Quantum bond vibrations in triphenylene, C₁₈H₁₂

In a Su–Schrieffer–Heeger model without Coulomb terms, 18 π electrons in all, each of spin ½, move on 18 carbon atoms, bonded along 1–2–3–4–5–6–1, 4–18–13–14–15–16–17–18, 5–7–8–9–10–11–12–13, 7–12. The one-electron matrix h has −t on each of the 21 bonds, and each t is the coordinate of its own untruncated oscillator, with the potential (t − 1)²/κ and the quantum ω. In units of an unstrained bond's hopping, κ = 1 and ω = 0.2. Enclose the ground energy E, counted from the free oscillators' zero-point energy.

Bounds are rounded outwards (lower ones down, upper ones up), and both terms of a bond's energy are rounded so as to lower it. The tables' gaps come from the printed numbers.

At t = 1, det(x + h) = (x³ + 3x² − 3)(x³ − 3x² + 3)(x⁶ − 6x⁴ + 9x² − 3)². The occupied Hückel levels are −2.532, −1.970, −1.970, −1.347, −1.286, −1.286, −0.879, −0.684, −0.684, which before rounding give −25.274. A Lewis structure that doubles 1–6, 2–3, 4–18, 5–7, 8–9, 10–11, 12–13, 14–15, 16–17, at t = 2, gives E ≤ −9·3 = −27.

At any geometry the electrons' energy is at least −tr|X|, with X = h − μ, and tr|X| ≤ tr(A + XA⁻¹X)/2 for every matrix A > 0. That is quadratic in the t's, so H lies above a set of softened harmonic oscillators. For μ = 0 and a diagonal A, each atom adds −A/2. A bond gains −ct², with c the mean of 1/A on its two atoms, and its ground energy is −c/(1 − κc) + (ω/2)(√(1 − κc) − 1).
A = 2.5, as in McClelland's bound, gives E ≥ −18·1.25 − 21(0.6667 + 0.0226) = −36.9753. Better, take A = 2.4 on the twelve atoms with two bonds and 2.8 on the six atoms with three bonds:
nine bonds of type 2–2: c = 5/12, 1 − κc = 7/12, energy −0.7143 − 0.0237
six bonds of type 2–3: c = 65/168, 1 − κc = 103/168, energy −0.6311 − 0.0217
six bonds of type 3–3: c = 5/14, 1 − κc = 9/14, energy −0.5556 − 0.0199
So E ≥ −(12·2.4 + 6·2.8)/2 − 9·0.738 − 6·0.6528 − 6·0.5755 = −36.8118.

From above, relaxing the bonds to t = 1 + κp, with p the bond order, moves the levels to −3.93, −3.21, −3.21, −2.16, −2.03, −2.03, −1.50, −1.17, −1.17, at an elastic cost of 7.807. From the unrounded levels, that determinant gives E ≤ −33.053, and mixing in states with one phonon and one electron–hole pair gives E ≤ −33.208 (40 ms). The unrounded levels' HOMO–LUMO gap goes from 1.368 to 2.339. The tables give upper minus lower bound relative to the upper bound's gain over Hückel, here 7.934. The choice A = |X|, with μ at the Fermi level, makes the inequality exact at one geometry. At the relaxed one its diagonal is 2.21, 2.21, 2.17, 2.44, 2.44, 2.17, 2.44, 2.17, 2.21, 2.21, 2.17, 2.44, 2.44, 2.17, 2.21, 2.21, 2.17, 2.44. The first two rows are worked above, and each later bound is a separate certificate with a full matrix A.
A | E ≥ | gap
a number | −36.9753 | 47%
by number of bonds | −36.8118 | 45%
|X| with every t ≈ 1.60 | −33.842 | 8.0%
|X| at the relaxed geometry | −33.705 | 6.3%
optimized (30 ms) | −33.694 | 6.1%

At the relaxed geometry the comparison potential touches the true one and is convex, so for classical nuclei that geometry is the global minimum (to 10⁻⁶ in energy). The optimized A leaves frequencies of 0.61 to 0.80 times ω. Against the determinant it loses 0.641, 1.6% of that in the potential's minimum and 98.4% in zero-point energy, while the phonon admixture gains 0.155. Uncertified:
bonds | Hückel p | relaxed t | mean t in the lower bound
1–2, 9–10, 15–16 | 0.64 | 1.62 | 1.61
1–6, 2–3, 8–9, 10–11, 14–15, 16–17 | 0.69 | 1.70 | 1.69
3–4, 5–6, 7–8, 11–12, 13–14, 17–18 | 0.60 | 1.60 | 1.59
4–5, 7–12, 13–18 | 0.56 | 1.60 | 1.57
4–18, 5–7, 12–13 | 0.43 | 1.37 | 1.38

one change | range of relaxed t | E ≥, relaxed A | E ≥, optimized A | E ≤ | gap
ω = 0.03 | as above | −33.152 | −33.152 | −33.078 | 0.95%
ω = 0.3 | as above | −34.030 | −34.006 | −33.276 | 9.1%
ω = 0.5 | as above | −34.680 | −34.616 | −33.397 | 15%
ω = 1 | as above | −36.306 | −36.074 | −33.645 | 29%
κ = 0.1 | 1.04 to 1.07 | −26.136 | −26.136 | −26.073 | 7.9%
κ = 0.2 | 1.08 to 1.14 | −26.992 | −26.991 | −26.870 | 7.6%
κ = 0.3 | 1.12 to 1.21 | −27.843 | −27.841 | −27.665 | 7.4%
κ = 1.2 | 1.44 to 1.85 | −35.360 | −35.347 | −34.788 | 5.9%
κ = 1.5 | 1.52 to 2.07 | −37.835 | −37.817 | −37.158 | 5.5%